BF¹²⁺ at a bond length of 0.3: a two-sided bound from Temple's inequality, with a James–Coolidge function

Electrons 1 and 2 move around two fixed nuclei on the z axis: A, of charge 9, at z = −0.15, and B, of charge 5, at z = 0.15. Electron 1's distances from them are a₁ and b₁, electron 2's are a₂ and b₂, u is the distance between the electrons, and ∇ acts on the coordinates of both. E is the ground-state energy. In atomic units, without the constant Coulomb energy between A and B,
  H = −∇²/2 + V, with V = −9/a₁ − 9/a₂ − 5/b₁ − 5/b₂ + 1/u.
The task is to bound E from both sides, without a basis set. Proved bounds are rounded outwards at each step, starting from unrounded values, and the window comes from the printed bounds.

Use the prolate spheroidal coordinates λ₁ = (a₁ + b₁)/0.3 and μ₁ = (a₁ − b₁)/0.3, let p₁ = λ₁² − μ₁², and likewise for electron 2, so that V = 1/u − 280λ₁/(3p₁) − 280λ₂/(3p₂) + 80μ₁/(3p₁) + 80μ₂/(3p₂). The ground state is unique and positive, so it is a function of λ₁, μ₁, λ₂, μ₂ and u that is symmetric in 1 and 2. With Δ = ∇²,
  |∇λ₁|² = 400(λ₁² − 1)/(9p₁), |∇μ₁|² = 400(1 − μ₁²)/(9p₁), |∇u|² = 2, Δλ₁ = 800λ₁/(9p₁), Δμ₁ = −800μ₁/(9p₁), Δu = 4/u,
  ∇λ₁·∇u = (λ₁(p₁ − λ₂² − μ₂² + 400u²/9) + 2λ₂μ₁μ₂)/(2up₁),
  ∇μ₁·∇u = −(μ₁(−p₁ − λ₂² − μ₂² + 400u²/9) + 2λ₁λ₂μ₂)/(2up₁),
and likewise with 1 and 2 exchanged. The other products of gradients are 0.

Let E₁ be the next level among states of this form. On these states (H − E)(H − E₁) ≥ 0, as no level lies between. For a trial state with mean ⟨H⟩ < E₁ and variance σ² = ⟨H²⟩ − ⟨H⟩², that gives
  ⟨H⟩ − σ²/(E₁ − ⟨H⟩) ≤ E ≤ ⟨H⟩ (Temple's inequality).
E₁ may be replaced by a proved lower bound that is still above ⟨H⟩, but not by a variational estimate, which is too high. So first bound E₁ from below.

Leaving out the repulsion can only lower each level, and leaves sums of two orbital energies. The two orbitals have opposite angular momenta about the axis, and a larger angular momentum costs more. The lowest such state of this form is 1σ², and every other is at least as high as 1σ2σ or 1π².

To bound the orbital energies from below, let T = (k² − ∇²)/2 for one electron, and let −U be its attraction to the nuclei. By the Birman–Schwinger principle, it has as many levels below −k²/2 as kT⁻¹U has eigenvalues above k. For one nucleus of charge Z, that operator's eigenvalues are Z/n, and its eigenfunctions are the Sturmians of shell n, which are hydrogen-like orbitals that all have the exponent k. Keep the shells n ≤ N on each nucleus, and raise its other eigenvalues to Z/(N + 1). The result is the constant 14/(N + 1) plus an operator of finite rank, whose eigenvalues come from the Sturmians' overlaps, such as (1 + kR) exp(−kR) for two 1s Sturmians a distance R apart. Solving for k, separately for each parity in x and y, gives these lower bounds:
  orbital | N = 1 | N = 2 | N = 3
  1σ | −67.40 | −60.84 | −59.41
  2σ | −42.55 | −33.76 | −32.01
  1π | −24.51 | −21.63 | −21.25
Those for N = 3 were verified in interval arithmetic. They give −91.42 for 1σ2σ and −42.50 for 1π², which proves E₁ ≥ −91.42.

Now take ψ = P exp(−S), with P a polynomial and S = α(λ₁ + λ₂) + β(μ₁ + μ₂). Then
  Hψ = (WP + ∇S·∇P − ΔP/2) exp(−S), with W = V + ΔS/2 − |∇S|²/2.
If every term of P has a factor 1 + u/2 or u², the pole 1/u cancels. The variance is the mean square of Hψ/ψ − ⟨H⟩, the deviation of the local energy. The tables of regions show where that is large, but do not steer the search. Each round screens the unused terms in a fixed list of 46, with rough integrals and exponents. It shortlists the three that look best and, at random, up to three that look poorer, optimizes these more accurately, and keeps whichever gives the least σ². From round 4 on, it also keeps the runner-up, not counting near-ties, if that cuts σ² by a further 12% or so. For each state that is kept, P is optimized again after S is rounded. These rounds are only computed, and the last state is then treated rigorously.

Start with S = 1.5(λ₁ + λ₂) + 1.2(μ₁ + μ₂) and P = 1 + u/2.
Then ⟨H⟩ ≈ −109.65 and σ² ≈ 82. Temple's correction is about 82/18 ≈ 4.6.

Round 1. Of five regions, which may overlap, these have the largest shares of the variance:
  region | probability | share of σ² | mean deviation there
  an electron within 0.05 of a nucleus | 12% | 50% | 1
  μ₁μ₂ > 0.4 | 36% | 12% | 2
  μ₁μ₂ < −0.4 | 3% | 45% | −24
With the parameters that minimize σ² for each shortlisted term:
  term | its coefficient | ⟨H⟩ | σ²
  u²(λ₁μ₂² + λ₂μ₁²) | no gain (meaning under about 1%)
  (1 + u/2)(λ₁μ₂² + λ₂μ₁²) | 0.15 | −110.68 | 44.5
  u²(μ₁²μ₂ + μ₁μ₂²) | no gain
  (1 + u/2)(λ₁μ₁² + λ₂μ₂²) | 0.23 | −110.55 | 45.9
  (1 + u/2)(μ₁² + μ₂²) | 0.36 | −110.80 | 18.1
  u³(μ₁ + μ₂) | 0.61 | −109.66 | 78.2
Keep (1 + u/2)(μ₁² + μ₂²). Rounded, S = 1.5(λ₁ + λ₂) + 0.74(μ₁ + μ₂) and P = (1 + u/2)(1 + 0.36(μ₁² + μ₂²)).
Then ⟨H⟩ ≈ −110.80 and σ² ≈ 18. Temple's correction is about 18/19 ≈ 0.95.

Round 2. Of five regions, which may overlap, these have the largest shares of the variance:
  region | probability | share of σ² | mean deviation there
  an electron within 0.05 of a nucleus | 11% | 43% | −1
  μ₁μ₂ > 0.4 | 26% | 22% | −1.9
  μ₁μ₂ < −0.4 | 7% | 26% | −2
With the parameters that minimize σ² for each shortlisted term:
  term | its coefficient | ⟨H⟩ | σ²
  μ₁μ₂u³ | −0.69 | −110.79 | 17.7
  (1 + u/2)(μ₁³ + μ₂³) | 0.090 | −110.84 | 10.9
  u² | −0.70 | −110.84 | 14.0
  u²(λ₁μ₁² + λ₂μ₂²) | −0.22 | −110.81 | 16.3
  (1 + u/2)(λ₁²μ₂ + λ₂²μ₁) | −0.0075 | −110.80 | 17.6
  u²(μ₁³ + μ₂³) | 0.59 | −110.84 | 12.1
Keep (1 + u/2)(μ₁³ + μ₂³). Rounded, S = 1.5(λ₁ + λ₂) + 0.8(μ₁ + μ₂) and P = (1 + u/2)(1 + 0.4(μ₁² + μ₂²) + 0.086(μ₁³ + μ₂³)).
Then ⟨H⟩ ≈ −110.84 and σ² ≈ 11. Temple's correction is about 11/19 ≈ 0.58.

Round 3. Of five regions, which may overlap, these have the largest shares of the variance:
  region | probability | share of σ² | mean deviation there
  u < 0.1 | 7% | 21% | −3
  an electron within 0.05 of a nucleus | 11% | 41% | −1
  μ₁μ₂ > 0.4 | 28% | 42% | −0.8
With the parameters that minimize σ² for each shortlisted term:
  term | its coefficient | ⟨H⟩ | σ²
  u² | −0.62 | −110.86 | 7.78
  u³(λ₁ + λ₂) | −0.11 | −110.85 | 10.0
  u²(λ₁²μ₁ + λ₂²μ₂) | 0.048 | −110.85 | 9.98
  u²(λ₁ + λ₂) | −0.12 | −110.86 | 8.76
  u²(μ₁ + μ₂) | 0.47 | −110.86 | 8.28
  (1 + u/2)(λ₁μ₁ + λ₂μ₂) | 0.020 | −110.84 | 10.6
Keep u². Rounded, S = 1.48(λ₁ + λ₂) + 0.8(μ₁ + μ₂) and P = (1 + u/2)(1 + 0.4(μ₁² + μ₂²) + 0.08(μ₁³ + μ₂³)) − 0.6u².
Then ⟨H⟩ ≈ −110.87 and σ² ≈ 7.9. Temple's correction is about 7.9/19 ≈ 0.42.

Round 4. Of five regions, which may overlap, these have the largest shares of the variance:
  region | probability | share of σ² | mean deviation there
  an electron within 0.05 of a nucleus | 12% | 53% | −1
  μ₁μ₂ > 0.4 | 29% | 42% | 0.2
  μ₁μ₂ < −0.4 | 6% | 24% | −2
With the parameters that minimize σ² for each shortlisted term:
  term | its coefficient | ⟨H⟩ | σ²
  (1 + u/2)(μ₁ + μ₂) | 0.099 | −110.87 | 6.98
  u²(μ₁ + μ₂) | 0.28 | −110.87 | 7.09
  (1 + u/2)(μ₁²μ₂ + μ₁μ₂²) | −0.044 | −110.87 | 6.31
  u²(μ₁³ + μ₂³) | 0.27 | −110.87 | 6.79
  u⁴(μ₁ + μ₂) | no gain
  u²(λ₁²μ₂ + λ₂²μ₁) | no gain
Keep (1 + u/2)(μ₁²μ₂ + μ₁μ₂²). Rounded, S = 1.48(λ₁ + λ₂) + 0.78(μ₁ + μ₂) and P = (1 + u/2)(1 + 0.4(μ₁² + μ₂²) + 0.07(μ₁³ + μ₂³) − 0.04(μ₁²μ₂ + μ₁μ₂²)) − 0.6u².
Then ⟨H⟩ ≈ −110.87 and σ² ≈ 6.4. Temple's correction is about 6.4/19 ≈ 0.34.

Round 5. Of five regions, which may overlap, these have the largest shares of the variance:
  region | probability | share of σ² | mean deviation there
  an electron within 0.05 of a nucleus | 12% | 44% | 0.3
  μ₁μ₂ > 0.4 | 29% | 29% | 0.9
  μ₁μ₂ < −0.4 | 6% | 27% | −2
With the parameters that minimize σ² for each shortlisted term:
  term | its coefficient | ⟨H⟩ | σ²
  (1 + u/2)(λ₁μ₁² + λ₂μ₂²) | −0.036 | −110.87 | 5.87
  μ₁μ₂(1 + u/2) | −0.084 | −110.87 | 5.72
  μ₁μ₂u² | −0.50 | −110.87 | 5.52
  u²(μ₁²μ₂ + μ₁μ₂²) | 0.31 | −110.87 | 5.85
  u⁴ | 0.41 | −110.87 | 6.17
Keep μ₁μ₂u². Rounded, S = 1.48(λ₁ + λ₂) + 0.79(μ₁ + μ₂) and P = (1 + u/2)(1 + 0.38(μ₁² + μ₂²) + 0.07(μ₁³ + μ₂³) − 0.04(μ₁²μ₂ + μ₁μ₂²)) − 0.6u² − 0.5μ₁μ₂u².
Then ⟨H⟩ ≈ −110.87 and σ² ≈ 5.6. Temple's correction is about 5.6/19 ≈ 0.29.

Round 6. With the parameters that minimize σ² for each shortlisted term:
  term | its coefficient | ⟨H⟩ | σ²
  u²(μ₁² + μ₂²) | no gain
  (1 + u/2)(λ₁μ₁² + λ₂μ₂²) | −0.039 | −110.88 | 5.04
Two more, within 2% of the best, are left out of the table.
Keep (1 + u/2)(λ₁μ₁² + λ₂μ₂²). Rounded, S = 1.46(λ₁ + λ₂) + 0.78(μ₁ + μ₂) and P = (1 + u/2)(1 + 0.43(μ₁² + μ₂²) + 0.07(μ₁³ + μ₂³) − 0.04(μ₁²μ₂ + μ₁μ₂²) − 0.04(λ₁μ₁² + λ₂μ₂²)) − 0.6u² − 0.5μ₁μ₂u².
Then ⟨H⟩ ≈ −110.88 and σ² ≈ 5.1. Temple's correction is about 5.1/19 ≈ 0.27.

Round 7. Of five regions, which may overlap, these have the largest shares of the variance:
  region | probability | share of σ² | mean deviation there
  an electron within 0.05 of a nucleus | 11% | 48% | within ±0.05
  μ₁μ₂ > 0.4 | 28% | 25% | 0.4
  μ₁μ₂ < −0.4 | 7% | 31% | −0.3
With the parameters that minimize σ² for each shortlisted term:
  term | its coefficient | ⟨H⟩ | σ²
  u²(λ₁μ₁μ₂ + λ₂μ₁μ₂) | 0.24 | −110.88 | 4.64
  λ₁λ₂(1 + u/2) | 0.0060 | −110.88 | 4.98
  (1 + u/2)(λ₁²λ₂ + λ₁λ₂²) | no gain
  (1 + u/2)(λ₁μ₂ + λ₂μ₁) | −0.021 | −110.88 | 4.78
  μ₁μ₂u³ | 1.1 | −110.88 | 4.78
  (1 + u/2)(λ₁μ₂² + λ₂μ₁²) | −0.011 | −110.88 | 4.94
Keep u²(λ₁μ₁μ₂ + λ₂μ₁μ₂). Rounded, S = 1.46(λ₁ + λ₂) + 0.78(μ₁ + μ₂) and P = (1 + u/2)(1 + 0.42(μ₁² + μ₂²) + 0.07(μ₁³ + μ₂³) − 0.05(μ₁²μ₂ + μ₁μ₂²) − 0.04(λ₁μ₁² + λ₂μ₂²)) − 0.6u² − 1.4μ₁μ₂u² + 0.2u²(λ₁μ₁μ₂ + λ₂μ₁μ₂).
Then ⟨H⟩ ≈ −110.88 and σ² ≈ 4.8. Temple's correction is about 4.8/19 ≈ 0.25.

Round 8. With the parameters that minimize σ² for each shortlisted term:
  term | its coefficient | ⟨H⟩ | σ²
  (1 + u/2)(λ₁μ₂ + λ₂μ₁) | −0.018 | −110.88 | 4.42
  u²(λ₁ + λ₂) | no gain
  (1 + u/2)(λ₁μ₁ + λ₂μ₂) | −0.017 | −110.87 | 4.52
One more, within 2% of the best, is left out of the table.
Keep (1 + u/2)(λ₁μ₂ + λ₂μ₁). Rounded, S = 1.47(λ₁ + λ₂) + 0.76(μ₁ + μ₂) and P = (1 + u/2)(1 + 0.41(μ₁² + μ₂²) + 0.06(μ₁³ + μ₂³) − 0.06(μ₁²μ₂ + μ₁μ₂²) − 0.04(λ₁μ₁² + λ₂μ₂²) − 0.02(λ₁μ₂ + λ₂μ₁)) − 0.6u² − 1.5μ₁μ₂u² + 0.2u²(λ₁μ₁μ₂ + λ₂μ₁μ₂).
Then ⟨H⟩ ≈ −110.88 and σ² ≈ 4.6. Temple's correction is about 4.6/19 ≈ 0.24.

Round 9. Of five regions, which may overlap, these have the largest shares of the variance:
  region | probability | share of σ² | mean deviation there
  an electron within 0.05 of a nucleus | 12% | 47% | 0.3
  μ₁μ₂ > 0.4 | 28% | 26% | 0.5
  μ₁μ₂ < −0.4 | 7% | 25% | 0.1
With the parameters that minimize σ² for each shortlisted term:
  term | its coefficient | ⟨H⟩ | σ²
  (1 + u/2)(λ₁²μ₂ + λ₂²μ₁) | 0.015 | −110.88 | 4.13
  (1 + u/2)(λ₁ + λ₂) | 0.12 | −110.88 | 3.95
  u²(λ₁λ₂μ₁ + λ₁λ₂μ₂) | no gain
  u²(μ₁³ + μ₂³) | 0.18 | −110.88 | 4.10
Keep (1 + u/2)(λ₁ + λ₂). Rounded, S = 1.55(λ₁ + λ₂) + 0.73(μ₁ + μ₂) and P = (1 + u/2)(1 + 0.5(μ₁² + μ₂²) + 0.07(μ₁³ + μ₂³) − 0.09(μ₁²μ₂ + μ₁μ₂²) − 0.017(λ₁μ₁² + λ₂μ₂²) − 0.05(λ₁μ₂ + λ₂μ₁) + 0.12(λ₁ + λ₂)) − 0.9u² − 2μ₁μ₂u² + 0.3u²(λ₁μ₁μ₂ + λ₂μ₁μ₂).
Then ⟨H⟩ ≈ −110.88 and σ² ≈ 4.1. Temple's correction is about 4.1/19 ≈ 0.22.

Round 10. With the parameters that minimize σ² for each shortlisted term:
  term | its coefficient | ⟨H⟩ | σ²
  u³(λ₁μ₂ + λ₂μ₁) | no gain
  u²(μ₁³ + μ₂³) | 0.18 | −110.88 | 3.79
  u⁴(μ₁ + μ₂) | no gain
Two more, within 2% of the best, are left out of the table.
Keep u²(μ₁³ + μ₂³). Rounded, S = 1.54(λ₁ + λ₂) + 0.73(μ₁ + μ₂) and P = (1 + u/2)(1 + 0.5(μ₁² + μ₂²) + 0.06(μ₁³ + μ₂³) − 0.08(μ₁²μ₂ + μ₁μ₂²) − 0.02(λ₁μ₁² + λ₂μ₂²) − 0.05(λ₁μ₂ + λ₂μ₁) + 0.1(λ₁ + λ₂)) − 0.8u² − 1.9μ₁μ₂u² + 0.3u²(λ₁μ₁μ₂ + λ₂μ₁μ₂) + 0.2u²(μ₁³ + μ₂³).
Then ⟨H⟩ ≈ −110.88 and σ² ≈ 3.8. Temple's correction is about 3.8/19 ≈ 0.20.

Round 11. Of five regions, which may overlap, these have the largest shares of the variance:
  region | probability | share of σ² | mean deviation there
  an electron within 0.05 of a nucleus | 12% | 43% | 0.3
  μ₁μ₂ > 0.4 | 28% | 30% | 0.4
  μ₁μ₂ < −0.4 | 7% | 20% | −0.3
With the parameters that minimize σ² for each shortlisted term:
  term | its coefficient | ⟨H⟩ | σ²
  u³(μ₁² + μ₂²) | 0.52 | −110.88 | 3.61
  u²(λ₁² + λ₂²) | no gain
  (1 + u/2)(λ₁²μ₁ + λ₂²μ₂) | no gain
  (1 + u/2)(λ₁μ₂² + λ₂μ₁²) | 0.069 | −110.88 | 3.41
  u²(μ₁² + μ₂²) | 0.33 | −110.88 | 3.59
Keep (1 + u/2)(λ₁μ₂² + λ₂μ₁²). Rounded, S = 1.61(λ₁ + λ₂) + 0.73(μ₁ + μ₂) and P = (1 + u/2)(1 + 0.5(μ₁² + μ₂²) + 0.07(μ₁³ + μ₂³) − 0.09(μ₁²μ₂ + μ₁μ₂²) + 0.02(λ₁μ₁² + λ₂μ₂²) − 0.06(λ₁μ₂ + λ₂μ₁) + 0.24(λ₁ + λ₂) + 0.06(λ₁μ₂² + λ₂μ₁²)) − u² − 3μ₁μ₂u² + 0.5u²(λ₁μ₁μ₂ + λ₂μ₁μ₂) + 0.4u²(μ₁³ + μ₂³).
Then ⟨H⟩ ≈ −110.88 and σ² ≈ 3.5. Temple's correction is about 3.5/19 ≈ 0.18.
One more round still finds a gain, but only 11 rounds were planned, so stop here.

For the last state kept, Neumann's expansion of 1/u reduces the integrals to one dimension, where they were enclosed in interval arithmetic. One term of (Hψ)² has a factor 1/u², which that expansion can't treat. It is the square of a vector's component along the line between the electrons, and where they are close it was bounded by the whole vector's square, which adds a little to the variance. The result is ⟨H⟩ ≈ −110.8827 and σ² ≤ 3.47. Temple's correction is at most 3.47/19.4 ≤ 0.179, which proves −111.062 ≤ E ≤ −110.882, a window of 0.18.